Thermal correlation of the spin-½ Heisenberg antiferromagnet on the chain with second neighbours at T = 12

The infinite chain with second neighbours has a site at each integer. Sites that differ by 1 share a bond of type 1, and those that differ by 2 share a bond of type 2. Each site has Pauli matrices σ = (X, Y, Z), and H is the sum of σᵢ·σⱼ over bonds of type 1 and 2 σᵢ·σⱼ over bonds of type 2. Bound ⟨Z₁Z₂⟩, where spin 1 is on the site at 0 and spin 2 is on the site at 2, in any equilibrium state at temperature T = 12 that has all of H's symmetries.

Bounds are rounded outwards (lower ones down, upper ones up), unless marked "about". Gaps come from the printed numbers.

In equilibrium no local operator a can lower the free energy, which gives the energy–entropy balance ⟨a†[H,a]⟩/T ≥ ⟨a†a⟩ ln(⟨a†a⟩/⟨aa†⟩). The right side is convex, and so at least its tangent (1 + t)⟨a†a⟩ − c⟨aa†⟩ whenever c ≥ eᵗ.

Let spins 3, 4, 5, 6 and 7 be those at positions 1, −1, −2, 3 and 4. Then [H, Z₁] = −2iY₁X₃ − 2iY₁X₄ + 2iX₁Y₃ + 2iX₁Y₄ − 4iY₁X₂ − 4iY₁X₅ + 4iX₁Y₂ + 4iX₁Y₅, and so on. Symmetry, with complex conjugation, reduces the averages needed below to m₁ = ⟨Z₁Z₂⟩, m₂ = ⟨Z₁Z₃⟩, m₃ = ⟨Z₂Z₄⟩ and m₄ = ⟨Z₂Z₅⟩. Each inequality is scaled to whole numbers.

For a lower bound:
a = X₂ − X₁ − iY₁Z₂ + iZ₁Y₂ has ⟨a†a⟩ = 4 − 12m₁, ⟨aa†⟩ = 4 + 4m₁ and ⟨a†[H,a]⟩ = 32 − 144m₁ − 24m₂ + 24m₃ + 48m₄, and with t = 1, c = 11/4 gives 17 + 69m₁ − 6m₂ + 6m₃ + 12m₄ ≥ 0.
The positive operator (1 − X₂X₅)(1 − Y₂Y₅) gives 1 − 3m₄ ≥ 0.
The positive operator (1 − X₂X₄)(1 − Y₂Y₄) gives 1 − 3m₃ ≥ 0.
The positive operator (1 + X₂X₃)(1 + X₁X₃) gives 1 + m₁ + 2m₂ ≥ 0.
Added with weights 1, 4, 2, 3, these make 26 + 72m₁ ≥ 0. So m₁ ≥ −13/36, about −0.361.

For an upper bound:
a = X₁X₂ + Y₁Y₂ + Z₁Z₂ has ⟨a†a⟩ = 3 − 6m₁, ⟨aa†⟩ = 3 − 6m₁ and ⟨a†[H,a]⟩ = −48m₁ − 24m₂ + 24m₃ + 48m₄, and with t = 0, c = 1 gives −2m₁ − m₂ + m₃ + 2m₄ ≥ 0.
a = X₂ − X₁ + iY₁Z₂ − iZ₁Y₂ has ⟨a†a⟩ = 4 + 4m₁, ⟨aa†⟩ = 4 − 12m₁ and ⟨a†[H,a]⟩ = −32 − 80m₁ − 56m₂ − 8m₃ − 16m₄, and with t = 0, c = 1 gives −4 − 34m₁ − 7m₂ − m₃ − 2m₄ ≥ 0.
The positive operator (1 + X₂X₃)(1 + X₁X₃) gives 1 + m₁ + 2m₂ ≥ 0.
Added with weights 1, 1, 4, these make −32m₁ ≥ 0. So m₁ ≤ 0.

Imposing this for every a on k connected sites, at 12 equally spaced t up to ±1.1, with stationarity and positive density matrices on k + 1 sites, is a semidefinite program. Gaps are relative to the size of a 14-site cluster's uncertified −0.18.
k | shapes of k sites | unknown averages | m₁ ≥ | m₁ ≤ | gap | time
1 | 1 | 2 | −1.000 | 0.334 | 741% | 0.1 s
2 | 2 | 4 | −0.343 | −0.082 | 145% | 0.2 s
3 | 3 | 30 | −0.258 | −0.118 | 78% | 1 s

At k = 3, the range is [−0.667, 0.334] without the balance inequalities, [−0.667, −0.114] with only the negative t, [−0.258, −0.095] with only the positive t, and [−0.264, −0.112] with four t up to ±0.9. Leaving out stationarity changes neither end by as much as 0.001. At other temperatures, with the t spaced to suit, it is [−0.047, −0.039] at T = 48, [−0.107, −0.073] at T = 24, [−0.497, −0.142] at T = 6 and [−0.646, −0.139] at T = 3.